How much do the electrons of Au²⁴⁺ repel?

The gold ion Au²⁴⁺ has 55 electrons and a fixed nucleus, with H = Σᵢ(−½∇ᵢ² − 79/rᵢ) + W (continuum, nonrelativistic, atomic units), where W sums 1/rᵢⱼ over 1485 pairs. Bound ⟨W⟩ and ⟨Σ1/rᵢ⟩ in an exact ground state, of energy E.

Bounds are rounded outwards (lower ones down, upper ones up). The gap and percentages come from the printed numbers.

The Hartree–Fock determinant [Kr] 4d¹⁰ 4f⁹ ⁶H° gives E ≤ −17620. So for any number t, a lower bound L on H + tW gives, in the ground state, t⟨W⟩ ≥ L − E ≥ L + 17620. Smearing the 55 electrons to Gaussians of width s lowers their repulsion, and their difference from a screening charge (charges q shaped like exp(−r²/a²)) has a positive Coulomb energy. Dropping that square gives Onsager's inequality W ≥ Σᵢu(rᵢ) − D, with u(r) = maxₛ[Σq erf(r/√(a² + s²))/r − 1/(√(2π)s)] and D = ΣΣqq′/√(π(a² + a′²)). That leaves independent electrons, whose lowest levels we add up. At t = 0, (q, a) = (1.8, 0.019), (5.5, 0.053), (15.6, 0.13), (31.9, 0.36) gives D ≤ 5490.30 (the unrounded sum of self-energies near 68.0, 228, 747, 1128 and cross terms near 198, 241, 180, 690, 544, 1467). At a few radii, with one term for each Gaussian and the smeared electron's self-energy last, adding the terms as rounded:

r | best s | u(r) | screened charge 79 − ru
0.01 | 0.013 | 83 + 112 + 134 + 100 − 31 = 398 | 75.0
0.02 | 0.015 | 68 + 108 + 133 + 100 − 27 = 382 | 71.4
0.05 | 0.024 | 35.2 + 85.3 + 127.1 + 99.1 − 16.6 = 330.1 | 62.5
0.1 | 0.038 | 18.0 + 53.3 + 109.8 + 97.0 − 10.5 = 267.6 | 52.2
0.2 | 0.065 | 9.0 + 27.5 + 74.0 + 89.4 − 6.1 = 193.8 | 40.2
0.5 | 0.15 | 3.60 + 11.00 + 31.19 + 59.35 − 2.66 = 102.48 | 27.8
1 | 0.38 | 1.80 + 5.50 + 15.59 + 31.68 − 1.05 = 53.52 | 25.5

Lower bounds on the filled levels of −½∇² − 79/r + u are 1s² −2737.11, 2s² −483.47, 2p⁶ −467.44, 3s² −135.17, 3p⁶ −127.33, 3d¹⁰ −112.30, 4s² −48.68, 4p⁶ −45.18, 4d¹⁰ −38.64, 4f⁹ −29.87, so E ≥ −12426.79 − 5490.30 ≥ −17918. That gap, 298 or 1.7% of the upper bound's size, gets divided by t, so t can't be small, while a large t distorts the atom.

The ground state's kinetic energy is |E| (virial theorem), so rescaling it gives the sharper 2|E| − t⟨W⟩ ≤ 2√(|E||L|). As |E| − √(|E||L|) grows with |E| here, 17620 may stand for |E|. The table shows both versions.

t | L | ⟨W⟩, plain | ⟨W⟩, rescaled
−1 | −23989 | ≤ 6369 | ≤ 5879
−0.95 | −23641 | ≤ 6338 | ≤ 5873
−0.7 | −21967 | ≤ 6210 | ≤ 5869
−0.5 | −20712 | ≤ 6184 | ≤ 5935
−0.3 | −19534 | ≤ 6380 | ≤ 6216
−0.2 | −18975 | ≤ 6775 | ≤ 6650
−0.1 | −18436 | ≤ 8160 | ≤ 8068
0.1 | −17421 | ≥ 1990 | ≥ 1995
0.2 | −16948 | ≥ 3360 | ≥ 3392
0.3 | −16504 | ≥ 3720 | ≥ 3780
0.5 | −15705 | ≥ 3830 | ≥ 3940
0.7 | −15013 | ≥ 3724 | ≥ 3873
1 | −14178 | ≥ 3442 | ≥ 3628

At t = −0.7, with u and D multiplied by 0.3, (q, a) = (1.7, 0.018), (6, 0.051), (15.6, 0.12), (31.7, 0.26) gives 0.3D ≤ 2087.41 (the unrounded sum of self-energies near 19.2, 84.5, 243, 463 and cross terms near 63.8, 74.0, 70.0, 243, 243, 585) and, per electron, the lower bounds 1s² −2987.67, 2s² −676.43, 2p⁶ −670.78, 3s² −272.47, 3p⁶ −269.32, 3d¹⁰ −263.41, 4s² −143.45, 4p⁶ −141.72, 4d¹⁰ −138.53, 4f⁹ −134.29, so H + tW ≥ −19878.97 − 2087.41 ≥ −21967. Hence ⟨W⟩ ≤ 2(17620 − √(17620 × 21967))/(−0.7) ≤ 5869.

At t = 0.5, with u and D multiplied by 1.5, (q, a) = (4.5, 0.03), (16.2, 0.12), (19.8, 0.36), (13.3, 1.1) gives 1.5D ≤ 6112.99 (the unrounded sum of self-energies near 404, 1309, 652, 96.2 and cross terms near 998, 417, 92.1, 1431, 330, 385) and, per electron, the lower bounds 1s² −2620.11, 2s² −400.36, 2p⁶ −378.47, 3s² −81.79, 3p⁶ −72.13, 3d¹⁰ −53.82, 4s² −14.38, 4p⁶ −10.91, 4d¹⁰ −4.85, 5s² −0.94, 5p⁶ −0.16, 1 at the edge of the continuum −0.01, so H + tW ≥ −9591.89 − 6112.99 ≥ −15705. Hence ⟨W⟩ ≥ 2(17620 − √(17620 × 15705))/0.5 ≥ 3940.

So 3940 ≤ ⟨W⟩ ≤ 5869, around the determinant's 5275. The width is 37% of that value and 6.5 times the energy gap, and rescaling removed 18% of the plain interval. The virial theorem also gives 79⟨Σ1/rᵢ⟩ = ⟨W⟩ + 2|E|, so ⟨Σ1/rᵢ⟩ is between (3940 + 35240)/79 ≥ 495 and (5869 + 35836)/79 ≤ 528. The determinant has 2 × 78.5 + 2 × 18.5 + 6 × 18.5 + 2 × 7.2 + 6 × 7.1 + 10 × 7.1 + 2 × 3.2 + 6 × 3.1 + 10 × 3.0 + 9 × 2.8 ≈ 513, subshell by subshell. The ratio of repulsion to nuclear attraction, ⟨W⟩/(⟨W⟩ + 2|E|), lies between 0.099 and 0.143.